Bazley's projection for a perturbed oscillator in three dimensions

(a) A particle in three dimensions has H = −∇² + V with V = V₀ + P, V₀ = r² and P = 6r²/(r² + 1) (ħ²/2m = 1). E₀ is its lowest energy with angular momentum ℓ = 3. Bound E₀ from below using only matrix elements of 1/P.
(b) As in (a), with P = 6r²/(r² + 4).

Bounds are rounded outwards (lower ones down, upper ones up). Gaps and percentages come from the rounded numbers as printed.

(a) Writing ψ = r³Yf(r), with Y a spherical harmonic, makes f a radial function in 9 dimensions, with ∇²f = f″ + 8f′/r and weight r⁸.

With V₀ alone the levels are eₙ = 4n + 9, so E₀ ≥ 9. As P > 0, Cauchy–Schwarz gives P ≥ Σ|φᵢ⟩(M⁻¹)ᵢⱼ⟨φⱼ| over the first few eigenfunctions, with Mᵢⱼ = (φᵢ, φⱼ/P). This leaves all other levels unmoved. Here 1/P = 1/6 + 1/(6r²). In units of ‖φ₀‖², integrals are averages over e^(−r²), with ⟨rⁿ⁺²⟩/⟨rⁿ⟩ = (n + 9)/2.

Start with φ₀ = e^(−r²/2):
  M₀₀ = ⟨1/(6r²) + 1/6⟩ = 1/21 + 1/6 = 3/14
The lowest level moves to 9 + 14/3 = 41/3, but e₁ = 13 stays put and caps the bound.

Add φ₁ = (1 − 2r²/9)e^(−r²/2), of energy 13 and squared norm 2/9:
  M₀₁ = ⟨1/(6r²) + 7/54 − r²/27⟩ = 1/21 + 7/54 − 1/6 = 2/189
  M₁₁ = ⟨1/(6r²) + 5/54 − 16r²/243 + 2r⁴/243⟩ = 1/21 + 5/54 − 8/27 + 11/54 = 1/21
On this span the operator is diag(e) + M⁻¹diag(‖φ‖²) = [[1413/103, −24/103], [−108/103, 1825/103]]. Its characteristic equation 103E² − 3238E + 25011 = 0 has no root below 13.658, which is under e₂ = 17 and so bounds E₀.

Add φ₂ = (1 − 4r²/9 + 4r⁴/99)e^(−r²/2), of energy 17 and squared norm 8/99:
  M₀₂ = ⟨1/(6r²) + 5/54 − 20r²/297 + 2r⁴/297⟩ = 1/21 + 5/54 − 10/33 + 1/6 = 8/2079
  M₁₂ = ⟨1/(6r²) + 1/18 − 235r²/2673 + 58r⁴/2673 − 4r⁶/2673⟩ = 1/21 + 1/18 − 235/594 + 29/54 − 13/54 = 8/2079
  M₂₂ = ⟨1/(6r²) + 1/54 − 272r²/2673 + 4r⁴/99 − 56r⁶/9801 + 8r⁸/29403⟩ = 1/21 + 1/54 − 136/297 + 1 − 91/99 + 65/198 = 4/231
On this span the operator is diag(e) + M⁻¹diag(‖φ‖²) = [[19593/1427, −312/1427, −96/1427], [−1404/1427, 25397/1427, −528/1427], [−1188/1427, −1452/1427, 31057/1427]]. Its characteristic equation 1427E³ − 76047E² + 1326937E − 7573509 = 0 has no root below 13.6664, which is under e₃ = 21 and so bounds E₀.

Upper bound. Take f = (1 + r²)φ with φ = e^(−3r²/4), where the prefactor cancels the denominator of P. Averaging over the normalized φ², ⟨rⁿ⁺²⟩/⟨rⁿ⟩ = (n + 9)/3, so ⟨r²⟩ = 3, ⟨r⁴⟩ = 11 and ⟨r⁶⟩ = 143/3. Then
  norm = ⟨r⁴ + 2r² + 1⟩ = 11 + 6 + 1 = 18
  kinetic = ⟨9r⁶/4 − 3r⁴/2 + r²/4⟩ = 429/4 − 33/2 + 3/4 = 183/2
  potential = ⟨r⁶ + 8r⁴ + 7r²⟩ = 143/3 + 88 + 21 = 470/3
and E₀ ≤ (183/2 + 470/3)/18 = 1489/108 < 13.7871.

So 13.6664 ≤ E₀ ≤ 13.7871, a gap of 2.6% of the shift that P causes (4.68). Numerically (uncertified) E₀ ≈ 13.67526. On the same scale the lower bounds 9.0000, 13.0000, 13.6580 and 13.6664 miss it by 100%, 14%, 0.37% and 0.19%, and the upper by 2.4%.

(b) With V₀ alone the levels are eₙ = 4n + 9, so E₀ ≥ 9. Here 1/P = 1/6 + 2/(3r²).

Start with φ₀ = e^(−r²/2):
  M₀₀ = ⟨2/(3r²) + 1/6⟩ = 4/21 + 1/6 = 5/14
The lowest level moves to 9 + 14/5 = 59/5, which is under e₁ = 13 and so bounds E₀.

Add φ₁ = (1 − 2r²/9)e^(−r²/2), of energy 13 and squared norm 2/9:
  M₀₁ = ⟨2/(3r²) + 1/54 − r²/27⟩ = 4/21 + 1/54 − 1/6 = 8/189
  M₁₁ = ⟨2/(3r²) − 7/54 − 10r²/243 + 2r⁴/243⟩ = 4/21 − 7/54 − 5/27 + 11/54 = 5/63
On this span the operator is diag(e) + M⁻¹diag(‖φ‖²) = [[3249/271, −96/271], [−432/271, 4333/271]]. Its characteristic equation 271E² − 7582E + 51795 = 0 has no root below 11.852, which is under e₂ = 17 and so bounds E₀.

Upper bound. Take f = (4 + r²)φ with φ = e^(−7r²/10), where the prefactor cancels the denominator of P. Averaging over the normalized φ², ⟨rⁿ⁺²⟩/⟨rⁿ⟩ = 5(n + 9)/14, so ⟨r²⟩ = 45/14, ⟨r⁴⟩ = 2475/196 and ⟨r⁶⟩ = 160875/2744. Then
  norm = ⟨r⁴ + 8r² + 16⟩ = 2475/196 + 180/7 + 16 = 10651/196
  kinetic = ⟨49r⁶/25 + 252r⁴/25 + 324r²/25⟩ = 6435/56 + 891/7 + 1458/35 = 79479/280
  potential = ⟨r⁶ + 14r⁴ + 40r²⟩ = 160875/2744 + 2475/14 + 900/7 = 998775/2744
and E₀ ≤ (79479/280 + 998775/2744)/(10651/196) < 11.922.

So 11.852 ≤ E₀ ≤ 11.922, a gap of 2.4% of the shift that P causes (2.89). Numerically (uncertified) E₀ ≈ 11.8941. On the same scale the lower bounds 9.000, 11.800 and 11.852 miss it by 100%, 3.3% and 1.5%, and the upper by 0.97%.